Ising chain, with J₁, J₂, J₄, K, L and h

An infinite chain has spins σ = ±1. The energy is the sum over i of w = J₁σᵢ₋₁σᵢ + J₂σᵢ₋₂σᵢ + J₄σᵢ₋₄σᵢ + Kσᵢ₋₃σᵢ₋₁σᵢ + Lσᵢ₋₄σᵢ₋₂σᵢ − hσᵢ. Bound the least energy per site, E₀, over all sequences, for (J₁, J₂, J₄, K, L, h) = (−4, 2, 3, −3, 2, 6), (1, 3, 2, 1, −1, 4) and (6, −5, 7, −6, 1, 4).

A sequence is a walk v → v′ on 16 states, the last four symbols, and w(x) is the cost of appending x. For any function u, u(v′) − u(v) telescopes, so E₀ ≥ min [w + u(v′) − u(v)] over all steps. Any cycle's mean cost is an upper bound, and the best u reaches the minimum mean cycle.

For (−4, 2, 3, −3, 2, 6), no step is cheaper than appending + to −+++, so E₀ ≥ −4 + 2 − 3 − 3 − 2 − 6 = −16. Howard's policy iteration chooses one step p from each state, at first the cheapest. It keeps the best cycle, reroutes the states that miss it, and solves u(v) = w − (cycle mean) + u(v′) along p. The next round takes the steps of least w + u(v′). The table gives each round's p, after rerouting, and its u.

v | w(+) | w(−) | p₁ | u₁ | p₂ | u₂ | p₃ | u₃
++++ | −6 | 6 | + | 0 | + | 0 | − | 0
+++− | 8 | −8 | − | −12 | − | −14 | − | −86/7
++−+ | −14 | 14 | + | −12 | + | −12 | + | −78/7
++−− | 0 | 0 | + | −10 | − | −12 | − | −74/7
+−++ | 0 | 0 | + | −4 | + | −4 | + | −24/7
+−+− | 2 | −2 | − | −8 | − | −8 | − | −46/7
+−−+ | −8 | 8 | + | −16 | + | −16 | + | −106/7
+−−− | −6 | 6 | + | −18 | + | −18 | + | −118/7
−+++ | −16 | 16 | + | −10 | + | −10 | + | −68/7
−++− | −2 | 2 | + | −8 | + | −8 | + | −48/7
−+−+ | −16 | 16 | + | −14 | + | −14 | + | −92/7
−+−− | −2 | 2 | + | −12 | + | −12 | + | −76/7
−−++ | −10 | 10 | + | −14 | + | −14 | + | −94/7
−−+− | −8 | 8 | + | −16 | + | −16 | + | −104/7
−−−+ | −10 | 10 | + | −18 | + | −18 | + | −120/7
−−−− | −8 | 8 | + | −20 | + | −20 | + | −132/7

Gaps are relative to the full range of the energy per site, from the minimum to the maximum mean cycle, 107/7.
Round 1: repeating (+) gives E₀ ≤ −6. The worst step, ++−− → +−−−, gives E₀ ≥ −18 + 10 = −8, a gap of 13%.
Round 2: repeating (+) gives E₀ ≤ −6. The worst step, ++++ → +++−, gives E₀ ≥ 6 − 14 = −8, a gap of 13%.
Round 3: repeating (−−−++++) gives E₀ ≤ −44/7. Take u = u₃. Then no excess Δ = w + u(v′) − u(v) + 44/7 is negative:

v | u | Δ(+) | Δ(−)
++++ | 0 | 2/7 | 0
+++− | −86/7 | 108/7 | 0
++−+ | −78/7 | 0 | 174/7
++−− | −74/7 | 12/7 | 0
+−++ | −24/7 | 0 | 20/7
+−+− | −46/7 | 12/7 | 0
+−−+ | −106/7 | 0 | 102/7
+−−− | −118/7 | 0 | 72/7
−+++ | −68/7 | 0 | 138/7
−++− | −48/7 | 0 | 32/7
−+−+ | −92/7 | 0 | 202/7
−+−− | −76/7 | 0 | 16/7
−−++ | −94/7 | 0 | 160/7
−−+− | −104/7 | 0 | 128/7
−−−+ | −120/7 | 0 | 130/7
−−−− | −132/7 | 0 | 100/7

Δ vanishes along +−−− → −−−+ → −−++ → −+++ → ++++ → +++− → ++−− → +−−−, which repeats (++++−−−), so E₀ = (3J₁ − J₂ − 5J₄ + K − 3L − h)/7 = −44/7. No other cycle ties. A cheapest fault, …(++++−−−) +++++−−− (++++−−−)…, pays 2/7 on ++++ → ++++. Now vary K alone. As E₀ is concave, certificates at the crossings and limits (not shown) prove the whole table.

a ground state | E₀ | range
(+) | K − 3 | K ≤ −10/3
(++++−−−) | (K − 41)/7 | −10/3 ≤ K ≤ −12/5
(++++−−) | (−21 − K)/3 | −12/5 ≤ K ≤ 42/5
(++++−+−−) | (−14 − 3K)/4 | 42/5 ≤ K ≤ 78/7
(+++−+−−) | (−5 − 7K)/7 | K ≥ 78/7

For (1, 3, 2, 1, −1, 4), no step is cheaper than appending + to −+−−, so E₀ ≥ −1 − 3 − 2 − 1 − 1 − 4 = −12.

v | w(+) | w(−) | p₁ | u₁ | p₂ | u₂ | p₃ | u₃ | p₄ | u₄
++++ | 2 | −2 | − | 0 | − | 0 | − | 0 | − | 4/3
+++− | −2 | 2 | + | 4/5 | − | 0 | + | −1/2 | + | 2/3
++−+ | −2 | 2 | + | 8/5 | − | −4 | − | −1 | − | 0
++−− | −6 | 6 | + | −36/5 | + | −4 | + | −2 | + | −4/3
+−++ | 0 | 0 | + | 12/5 | − | 4 | − | 0 | − | 4/3
+−+− | 0 | 0 | + | −16/5 | − | −8 | − | −11/2 | − | −14/3
+−−+ | −4 | 4 | + | −12/5 | + | 0 | + | 3/2 | + | 2
+−−− | −4 | 4 | + | −56/5 | − | −8 | − | −11/2 | + | −16/3
−+++ | 0 | 0 | + | 6/5 | + | 2 | + | 5/2 | − | 10/3
−++− | −4 | 4 | + | −6/5 | − | 2 | + | −5/2 | + | −4/3
−+−+ | −8 | 8 | + | −22/5 | + | −2 | + | −11/2 | + | −4
−+−− | −12 | 12 | + | −66/5 | + | −10 | + | −8 | + | −22/3
−−++ | −2 | 2 | + | 2/5 | + | 2 | + | 3 | − | 10/3
−−+− | −2 | 2 | + | −26/5 | − | −6 | − | −7/2 | + | −10/3
−−−+ | −10 | 10 | + | −42/5 | + | −6 | + | −9/2 | + | −4
−−−− | −10 | 10 | + | −86/5 | + | −14 | + | −12 | + | −34/3

Gaps are relative to the full range, 38/3.
Round 1: repeating (−++++) gives E₀ ≤ −6/5. The worst step, +−+− → −+−−, gives E₀ ≥ −66/5 + 16/5 = −10, a gap of 69%.
Round 2: repeating (−−++++) gives E₀ ≤ −2. The worst step, −++− → ++−+, gives E₀ ≥ −4 − 4 − 2 = −10, a gap of 63%.
Round 3: repeating (−+−−++++) gives E₀ ≤ −5/2. The worst step, −−+− → −+−+, gives E₀ ≥ −2 − 11/2 + 7/2 = −4, a gap of 12%.
Round 4: repeating (−−++−+) gives E₀ ≤ −8/3. Take u = u₄. Then no excess Δ = w + u(v′) − u(v) + 8/3 is negative:

v | u | Δ(+) | Δ(−)
++++ | 4/3 | 14/3 | 0
+++− | 2/3 | 0 | 8/3
++−+ | 0 | 2 | 0
++−− | −4/3 | 0 | 14/3
+−++ | 4/3 | 14/3 | 0
+−+− | −14/3 | 10/3 | 0
+−−+ | 2 | 0 | 4/3
+−−− | −16/3 | 0 | 2/3
−+++ | 10/3 | 2/3 | 0
−++− | −4/3 | 0 | 20/3
−+−+ | −4 | 0 | 10
−+−− | −22/3 | 0 | 50/3
−−++ | 10/3 | 2/3 | 0
−−+− | −10/3 | 0 | 2/3
−−−+ | −4 | 0 | 40/3
−−−− | −34/3 | 0 | 38/3

Δ vanishes along −+−− → +−−+ → −−++ → −++− → ++−+ → +−+− → −+−−, which repeats (++−+−−), so E₀ = (−J₁ − J₂ − J₄ − 2K)/3 = −8/3. No other cycle ties. A cheapest fault, …(++−+−−) +++−+−− (++−+−−)…, pays 2/3 on −−++ → −+++. Now vary h ≥ 0 alone.

a ground state | E₀ | range
(+−−) | (h − 10)/3 | 0 ≤ h ≤ 2
(++−+−−) | −8/3 | 2 ≤ h ≤ 14/3
(++++−+−−) | (−6 − h)/4 | 14/3 ≤ h ≤ 54/7
(++++−) | (6 − 3h)/5 | 54/7 ≤ h ≤ 12
(+) | 6 − h | h ≥ 12

For (6, −5, 7, −6, 1, 4), no step is cheaper than appending + to −−+−, so E₀ ≥ −6 − 5 − 7 − 6 − 1 − 4 = −29.

v | w(+) | w(−) | p₁ | u₁ | p₂ | u₂
++++ | −1 | 1 | − | 106/5 | − | 64/5
+++− | −1 | 1 | + | 48/5 | − | 6/5
++−+ | 7 | −7 | − | 0 | − | 0
++−− | 7 | −7 | − | −34/5 | + | −52/5
+−++ | 11 | −11 | − | −34/5 | − | −34/5
+−+− | −13 | 13 | + | −18/5 | + | −18/5
+−−+ | 19 | −19 | − | −28 | − | −28
+−−− | −5 | 5 | + | −52/5 | + | −52/5
−+++ | −17 | 17 | + | 74/5 | + | 32/5
−++− | −17 | 17 | + | −32/5 | + | −32/5
−+−+ | −5 | 5 | + | −6/5 | + | −6/5
−+−− | −5 | 5 | + | −112/5 | + | −112/5
−−++ | −5 | 5 | − | 46/5 | − | 46/5
−−+− | −29 | 29 | + | −98/5 | + | −98/5
−−−+ | 7 | −7 | − | −16 | − | −16
−−−− | −17 | 17 | + | −112/5 | + | −112/5

Gaps are relative to the full range, 138/5.
Round 1: repeating (−++−+) gives E₀ ≤ −53/5. The worst step, +++− → ++−−, gives E₀ ≥ 1 − 34/5 − 48/5 = −77/5, a gap of 17%.
Round 2: repeating (−++−+) gives E₀ ≤ −53/5. Take u = u₂. Then no excess Δ = w + u(v′) − u(v) + 53/5 is negative:

v | u | Δ(+) | Δ(−)
++++ | 64/5 | 48/5 | 0
+++− | 6/5 | 42/5 | 0
++−+ | 0 | 54/5 | 0
++−− | −52/5 | 0 | 18/5
+−++ | −34/5 | 174/5 | 0
+−+− | −18/5 | 0 | 24/5
+−−+ | −28 | 334/5 | 0
+−−− | −52/5 | 0 | 18/5
−+++ | 32/5 | 0 | 112/5
−++− | −32/5 | 0 | 118/5
−+−+ | −6/5 | 0 | 66/5
−+−− | −112/5 | 0 | 138/5
−−++ | 46/5 | 14/5 | 0
−−+− | −98/5 | 0 | 184/5
−−−+ | −16 | 214/5 | 0
−−−− | −112/5 | 0 | 138/5

Δ vanishes along +−+− → −+−+ → +−++ → −++− → ++−+ → +−+−, which repeats (++−+−), so E₀ = (J₂ + K + L − 3J₁ − 3J₄ − h)/5 = −53/5. No other cycle ties. A cheapest fault, …(++−+−) −+−++−+− (++−+−)…, pays 24/5 on +−+− → −+−−. Now vary J₂ alone.

a ground state | E₀ | range
(+−) | 1 + J₂ | J₂ ≤ −53/4
(++−+−) | (J₂ − 48)/5 | −53/4 ≤ J₂ ≤ −2
(++−+−−+−) | −10 | −2 ≤ J₂ ≤ 4
(++−) | (−26 − J₂)/3 | 4 ≤ J₂ ≤ 47/2
(++−−) | 7 − J₂ | J₂ ≥ 47/2